Weighted cluster bounds for the t–Jz model on the ladder with decorated rungs at n = 2/3

Spin-½ electrons move on an infinite one-dimensional lattice with sites A, B and C in each cell, and the operators c are projected so that no site is doubly occupied. Each cell's bonds, with the far end's cell offset in brackets, are of two types:
  α (legs): A–A(1), C–C(1)
  β (rungs): A–B, B–C
Coordination numbers are 3 for A and C, and 2 for B.

  H = Σ_bonds [−t T_ij + Jz(Sᶻ_i Sᶻ_j − (1/4) n_i n_j)],

with T_ij = Σ_σ (c†_iσ c_jσ + h.c.), n_i = n_i↑ + n_i↓ and S_i the spin at i. Here t = 1 and Jz = 0.3. There are n = 2/3 electrons per site, or 2 per cell, with any magnetization, and e is the ground-state energy per site. How well do clusters of 2 to 10 sites bound e from below?

Bounds are rounded outwards (lower ones down, upper ones up), and levels are rounded down unless marked “about”. Unless stated otherwise, gaps and percentages come from the printed numbers.

Single bonds. Sharing each site's terms equally among its bonds writes H − μ Σ n_i, with μ = 2.1, as a sum of two-site operators h.
  α, 2 per cell (1 = A, 2 = A): h = −T_12 + 0.3 Sᶻ_1 Sᶻ_2 − 0.075 n_1 n_2 − 0.7(n_1 + n_2). With N = 0 to 2 electrons the lowest levels are 0, −1.7 and −1.55.
  β, 2 per cell (1 = A, 2 = B): h = −T_12 + 0.3 Sᶻ_1 Sᶻ_2 − 0.075 n_1 n_2 − 0.7 n_1 − 1.05 n_2. The levels are 0, −0.875 − 0.025√1649 ≥ −1.8902 and −1.9.
A cell has ⟨Σ n_i⟩ = 2, so e ≥ [2 × (−1.7) + 2 × (−1.9) + 2.1 × 2]/3 = −1.0000.

Upper bounds come from trial states. Uncorrelated sites, filled at random, have energy −2/45. A Fermi sea with one fixed spin direction on each site (a net spin of 0.33 per site) gives e ≤ −0.6564. Matrix-product states of bond dimension 16, 40 and 100 give e ≤ −0.7002, −0.7114 and −0.7139. A gap is the distance from a lower bound to −0.7139, relative to the energy −2/45 + 0.7139 ≈ 0.6695 gained over the uncorrelated sites.

Anderson's clusters. Averaging a ground state over the lattice's symmetries keeps its energy and gives equivalent terms equal means. The equivalent sites are A ~ C. So if a cluster operator h has the same total coefficient, for each type of term, as one cell of H − μ Σ n_i, then 3e − 2μ = ⟨h⟩, which is at least the lowest level λ of h over all sectors of particle number and Sᶻ. Each bound has its own best μ, and a cluster's means refer to a mixture of the lowest states of h with the right density. The table gives the lower bound on e when each total is shared equally, and when the shares are optimized. Sites are named by position, so B1 is site B of cell 1.
row | sites | shape | bonds | largest sector | equal weights | optimized | gap | seconds
(a) | A0 B0 A1 | path | 1α 1β | 6 | −0.9942 | −0.9717 | 39% | <0.1
(b) | A0 B0 C0 A1 | path | 1α 2β | 12 | −0.9267 | −0.8952 | 27% | 0.1
(c) | A0 A1 B1 A2 | star | 2α 1β | 12 | −0.8906 | −0.8391 | 19% | 0.1
(d) | A0 B0 C0 A1 C1 | path | 2α 2β | 30 | −0.8847 | −0.8791 | 25% | 0.1
(e) | A0 A1 B1 C1 A2 | tree | 2α 2β | 30 | −0.8406 | −0.8092 | 14% | 0.2
(f) | A0 B0 C0 A1 B1 C1 | 6-ring | 2α 4β | 90 | −0.8791 | −0.8791 | 25% | 0.1
(g) | A0 A1 B1 A2 B2 A3 | tree | 3α 2β | 90 | −0.8834 | −0.8079 | 14% | 0.2
(h) | A0 B0 C0 A1 B1 C1 A2 | 6-ring, one dangling site | 3α 4β | 210 | −0.8125 | −0.7848 | 11% | 1
(i) | A0 A1 B1 C1 A2 B2 A3 | tree | 3α 3β | 210 | −0.8272 | −0.7761 | 9.3% | 1
(j) | A0 B0 C0 A1 B1 C1 A2 C2 | 6-ring, two dangling sites | 4α 4β | 560 | −0.7963 | −0.7748 | 9.1% | 2
(k) | A0 B0 C0 A1 B1 C1 A2 B2 C2 | two 6-rings | 4α 6β | 1680 | −0.7845 | −0.7710 | 8.5% | 3
(l) | A0 C0 A1 B1 C1 A2 B2 C2 A3 | 6-ring, three dangling sites | 5α 4β | 1680 | −0.7950 | −0.7607 | 7.0% | 13
(m) | A0 C0 A1 B1 C1 A2 B2 C2 A3 C3 | 6-ring, four dangling sites | 6α 4β | 4200 | −0.7836 | −0.7480 | 5.1% | 11
With equal weights (f) and (g) each lose to some smaller cluster. Optimized, (i) with 7 sites beats every equal-weight row. At equal size, optimized (g) beats (f), (i) beats (h) and (l) beats (k) despite having fewer bonds.

Number the sites as listed, from 1. Row (a) has bonds α 13, β 12. Its optimized weights, at μ = 0.12, round to
  h = −2 T_13 − 2 T_12 + 0.6 Sᶻ_1 Sᶻ_3 + 0.6 Sᶻ_1 Sᶻ_2 − 0.15 n_1 n_3 − 0.15 n_1 n_2 − 0.73 n_1 + 0.49 n_3 − 0.12 n_2.
With 0, 1, 2, … electrons the lowest levels are about 0.00, −3.149, −3.155, −0.96. The proved minimum gives e ≥ [−3.1549 + 0.12 × 2]/3 ≥ −0.9717.

Row (e) has bonds α 12 25, β 23 34. Its optimized weights, at μ = 1.08, round to
  h = −2(T_12 + T_25)/2 − 1.26 T_23 − 0.74 T_34 + 0.6(Sᶻ_1 Sᶻ_2 + Sᶻ_2 Sᶻ_5)/2 + 0.52 Sᶻ_2 Sᶻ_3 + 0.08 Sᶻ_3 Sᶻ_4 − 0.15(n_1 n_2 + n_2 n_5)/2 + 0.4 n_2 n_3 − 0.55 n_3 n_4 − 0.57(n_1 + n_5)/2 − 1.68 n_2 + 0.09 n_4 − 1.08 n_3.
The levels are about 0.00, −3.19, −4.24, −4.589, −4.583, −3.84. The proved minimum gives e ≥ [−4.5893 + 1.08 × 2]/3 ≥ −0.8098. A separate certificate, not shown, has less rounded coefficients, and its own minimum over all particle numbers gives −0.8092.

Row (g) has bonds α 12 24 46, β 23 45. Its optimized weights, at μ = 0.81, round to
  h = −0.45(T_12 + T_46)/2 − 1.55 T_24 − 2(T_23 + T_45)/2 + 0.24(Sᶻ_1 Sᶻ_2 + Sᶻ_4 Sᶻ_6)/2 + 0.36 Sᶻ_2 Sᶻ_4 + 0.6(Sᶻ_2 Sᶻ_3 + Sᶻ_4 Sᶻ_5)/2 + 1.03(n_1 n_2 + n_4 n_6)/2 − 1.18 n_2 n_4 − 0.15(n_2 n_3 + n_4 n_5)/2 − 0.61(n_1 + n_6)/2 − 1.01(n_2 + n_4)/2 − 0.81(n_3 + n_5)/2.
The levels are about 0.00, −2.54, −3.83, −4.034, −4.043, −3.88, −3.03. The proved minimum gives e ≥ [−4.0435 + 0.81 × 2]/3 ≥ −0.8079.

Row (k) has bonds α 14 36 47 69, β 12 23 45 56 78 89. In its certificate, at μ = 0.78, h is the sum over rows of the coefficient times the average of the operators.
operators | equal share | mean at equal shares (uncertified) | optimized coefficient, rounded
T_ij on β bonds, total −2:
  T_12, T_23, T_78, T_89 | 2/3 | 0.53 | −0.66
  T_45, T_56 | 1/3 | 0.45 | −1.34
Sᶻ_i Sᶻ_j on β bonds, total 0.6:
  Sᶻ_1 Sᶻ_2, Sᶻ_2 Sᶻ_3, Sᶻ_7 Sᶻ_8, Sᶻ_8 Sᶻ_9 | 2/3 | −0.08 | 0.2
  Sᶻ_4 Sᶻ_5, Sᶻ_5 Sᶻ_6 | 1/3 | −0.06 | 0.4
n_i n_j on β bonds, total −0.15:
  n_1 n_2, n_2 n_3, n_7 n_8, n_8 n_9 | 2/3 | 0.39 | −0.26
  n_4 n_5, n_5 n_6 | 1/3 | 0.41 | 0.11
n_i on A and C, total −1.56:
  n_1, n_3, n_7, n_9 | 2/3 | 0.67 | −0.35
  n_4, n_6 | 1/3 | 0.59 | −1.21
n_i on B, total −0.78:
  n_2, n_8 | 2/3 | 0.69 | −0.06
  n_5 | 1/3 | 0.77 | −0.72
The terms that leave no choice add −2(T_14 + T_36 + T_47 + T_69)/4 + 0.6(Sᶻ_1 Sᶻ_4 + Sᶻ_3 Sᶻ_6 + Sᶻ_4 Sᶻ_7 + Sᶻ_6 Sᶻ_9)/4 − 0.15(n_1 n_4 + n_3 n_6 + n_4 n_7 + n_6 n_9)/4.
The levels are about 0.00, −1.77, −2.88, −3.33, −3.61, −3.81, −3.873, −3.78, −3.45, −2.94. The proved minimum gives e ≥ [−3.8730 + 0.78 × 2]/3 = −0.7710. Equal weights let ⟨n_5⟩ exceed ⟨n_2⟩ by 0.08, and the optimum brings both to about 0.72.

Reweighting (k) gains 0.0135, or 19% of its gap at equal weights. By the unrounded bounds of separate runs, reweighting only n_i gives 32% of that gain, only T_ij gives 15%, only Sᶻ_i Sᶻ_j gives 5% and only n_i n_j gives under 1%. Reweighting all but n_i gives 81%, all but T_ij gives 70%, all but Sᶻ_i Sᶻ_j gives 96% and all but n_i n_j gives over 99%.

The gap 0.0571 of (k) splits among the terms of H by the difference of their uncertified means:
term | coefficient per site | mean in the bound | in the best trial state | part of the gap
T_ij on α bonds | −2/3 | 0.574 | 0.452 | 0.081
T_ij on β bonds | −2/3 | 0.496 | 0.526 | −0.020
Sᶻ_i Sᶻ_j on α bonds | 0.2 | −0.043 | −0.038 | 0.001
n_i n_j on α bonds | −0.05 | 0.334 | 0.377 | −0.002
Sᶻ_i Sᶻ_j on β bonds | 0.2 | −0.062 | −0.081 | −0.004
n_i n_j on β bonds | −0.05 | 0.406 | 0.389 | 0.001

Result: −0.7480 ≤ e ≤ −0.7139, a gap of 5.1%. The lower bound comes from row (m), by a separate certificate that is not shown. The best mean-field energy found, −0.6564, is too high by 0.0575 to 0.0916.